Ground-state conditions on ⟨X⟩ for the transverse-field Ising ferromagnet on the stacked honeycomb lattice, J = (−1, −0.2), h = 1

Spins 1/2 with Pauli matrices X, Y, Z sit on the infinite stacked honeycomb lattice (identical layers directly above each other). Its 3D cell has two sites (A1, A2), and A2(−1,0,0) is A2 shifted by (−1,0,0) cells. Each cell's five bonds form two symmetry classes:
class 1, J₁ = −1: A1–A2, A1–A2(−1,0,0), A1–A2(0,−1,0) (in a layer, making sheets)
class 2, J₂ = −0.2: A1–A1(0,0,1), A2–A2(0,0,1) (between layers, making chains)
H = Σ J ZᵢZⱼ − h Σ Xᵢ counts each bond once, with h = 1. Bound x, the mean of ⟨X⟩ over the sites, from both sides, for every periodic state that has the least energy per site, e.

Bounds and ranges are rounded outwards (lower ends down, upper ends up). Widths and percentages come from the printed numbers.

Let z₁, z₂ be the means of ⟨ZZ⟩ over each class and x that of ⟨X⟩ over the sites. Then e = −1.5 z₁ − 0.2 z₂ − x. A ground state is stationary, ⟨[H, O]⟩ = 0 for any local O. It is also stable, ⟨P†[H, P]⟩ ≥ 0, as no local operator P can lower its energy (Bratteli–Kishimoto–Robinson). Both conditions are linear in the state, so they survive averaging over symmetries.

Call A1 site 0 and its neighbours A2, A2(−1,0,0), A2(0,−1,0), A1(0,0,1), A1(0,0,−1) sites 1 to 5. Then
  [H, Z₀]/2i = Y₀
  [H, Y₀]/2i = −Z₀ + X₀Z₁ + X₀Z₂ + X₀Z₃ + 0.2 X₀Z₄ + 0.2 X₀Z₅
For P = aZ₀ + ibY₀, stability reads a²(x) + 2ab(1) + b²(x + 3z₁ + 0.4 z₂) ≥ 0 for all real a and b. So x > 0 and, since |⟨ZZ⟩| ≤ 1, the determinant gives x² + 3.4 x ≥ 1. That alone proves x ≥ 0.272.
Stationarity of Y₀Z₁, with equivalent strings merged, is
  x + ⟨Y₀Y₁⟩ − z₁ + 2⟨X₀Z₁Z₂⟩ + 0.4 ⟨X₀Z₁Z₄⟩ = 0.

Any state bounds e from above. These repeat a unit along the given cell vectors, perhaps with commuting or disjoint gates on top, so that interval arithmetic can evaluate them on the infinite lattice.
optimized unit | repeated by | e ≤
two unentangled spins | (1,0,0) (0,1,0) (0,0,1) | −1.8470
two spins with 5 commuting gates exp(−iθSᶻSᶻ), one a bond, in local axes | (1,0,0) (0,1,0) (0,0,1) | −1.8482
one 14-site cluster | (1,0,1) (1,−1,−2) (0,2,−1) | −1.8479
one 10-site cluster joined by two 4-site and one 2-site gate | (1,0,1) (1,−1,−1) (0,2,−1) | −1.8482

The matrix ⟨P†Q⟩ over any list of operators is positive semidefinite in every state. A ground state averaged over symmetries keeps its energy, so entries can be equated under translations and 24 point operations, and many vanish or coincide by spin symmetries and time reversal. Optimizing over the remaining entries, or moments, is a semidefinite program, whose dual certificate is verified in interval arithmetic. The list is centred on A1, with 1 included, and reach is the sum of an operator's sites' distances from the centre, in bonds. This positivity uses X, Y, Z to reach 3 (147); H's own bond strings to reach 3 (25); other Pauli strings on bonds to reach 1 (40); products of spins two steps apart to reach 2 (216). Stability uses X, Y, Z to reach 2 (60); bond strings to reach 1 (45). The equations come from those short products O of two listed operators whose commutator needs no new moment. Each row minimizes and maximizes x, and also e where no trial energy is assumed.
row | constraints | moments | equations | x | width, of the possible 2 | e | seconds for x
1 | positivity, and e at most the unentangled state's | 1098 | 0 | 0.266 to 0.337 | 3.6% | ≥ −1.8490 | 6
2 | positivity, and e at most the best trial state's | 1098 | 0 | 0.280 to 0.323 | 2.2% | ≥ −1.8490 | 7
3 | positivity and stationarity, with no trial state | 1098 | 22 | −0.813 to 0.813 | 81% | −1.8489 to 1.8489 | 4
4 | row 3, and stability for P on one site | 1098 | 22 | 0.294 to 0.813 | 26% | −1.8489 to −1.0282 | 5
5 | row 3, and stability for sums of one-site operators | 1117 | 30 | 0.294 to 0.787 | 25% | −1.8489 to −1.1279 | 5
6 | row 5, with bond strings in those sums | 1271 | 72 | 0.298 to 0.771 | 24% | −1.8488 to −1.2656 | 8
7 | row 6 without stationarity | 1271 | 0 | 0.298 to 0.785 | 24% | −1.8490 to −1.2433 | 7
8 | row 6, and e at most the best trial state's | 1271 | 72 | 0.298 to 0.304 | 0.30% | ≥ −1.8488 | 8
9 | row 8 with longer lists | 2968 | 211 | 0.299 to 0.302 | 0.15% | ≥ −1.8485 | 69

Row 9 takes H's own bond strings to reach 5 (75); three-spin products to reach 2 (270) for positivity and X, Y, Z to reach 3 (147) for stability. The trial energy alone (row 2) leaves a window of 0.043, stability and stationarity alone (row 6) leave 0.473, and together (row 8) they leave 0.006. With no wavefunction at all, the conditions prove e ≤ −1.2656, which is weaker than even the unentangled state.

The rows' certificates aren't printed. Row 9 gives the best lower bound on e, and a trial state the best upper one. So −1.8485 ≤ e ≤ −1.8482. Quantum Monte Carlo on 864 sites at temperature 1/10 gives an uncertified −1.8485 ± 0.0004.
The result is 0.299 ≤ x ≤ 0.302, from row 9. The unentangled state has 0.294, which is ruled out, and the best trial state has 0.299. Row 8 also bounds other symmetry-averaged means:
mean | proved range
z₁ | 0.909 to 0.912
z₂ | 0.903 to 0.910
ZZ on A1–A2(0,0,1) (2 steps apart) | 0.903 to 0.910
ZZ on A1–A1(1,0,0) (2 steps apart) | 0.906 to 0.910
ZZ on A1–A2(1,−1,0) (3 steps apart) | 0.905 to 0.911
ZZ on A1–A1(1,0,1) (3 steps apart) | 0.903 to 0.911

At other fields, row 6 needs no trial state to give:
h | x | e | width of e's range, relative to its lower end
0.25 | 0.073 to 0.616 | −1.7093 to −0.5332 | 69%
0.5 | 0.147 to 0.669 | −1.7369 to −0.7895 | 55%
0.75 | 0.222 to 0.722 | −1.7833 to −1.0319 | 42%
1.25 | 0.377 to 0.814 | −1.9341 to −1.4952 | 23%
1.5 | 0.457 to 0.850 | −2.0398 to −1.7239 | 15%
2 | 0.627 to 0.902 | −2.3161 to −2.1844 | 5.7%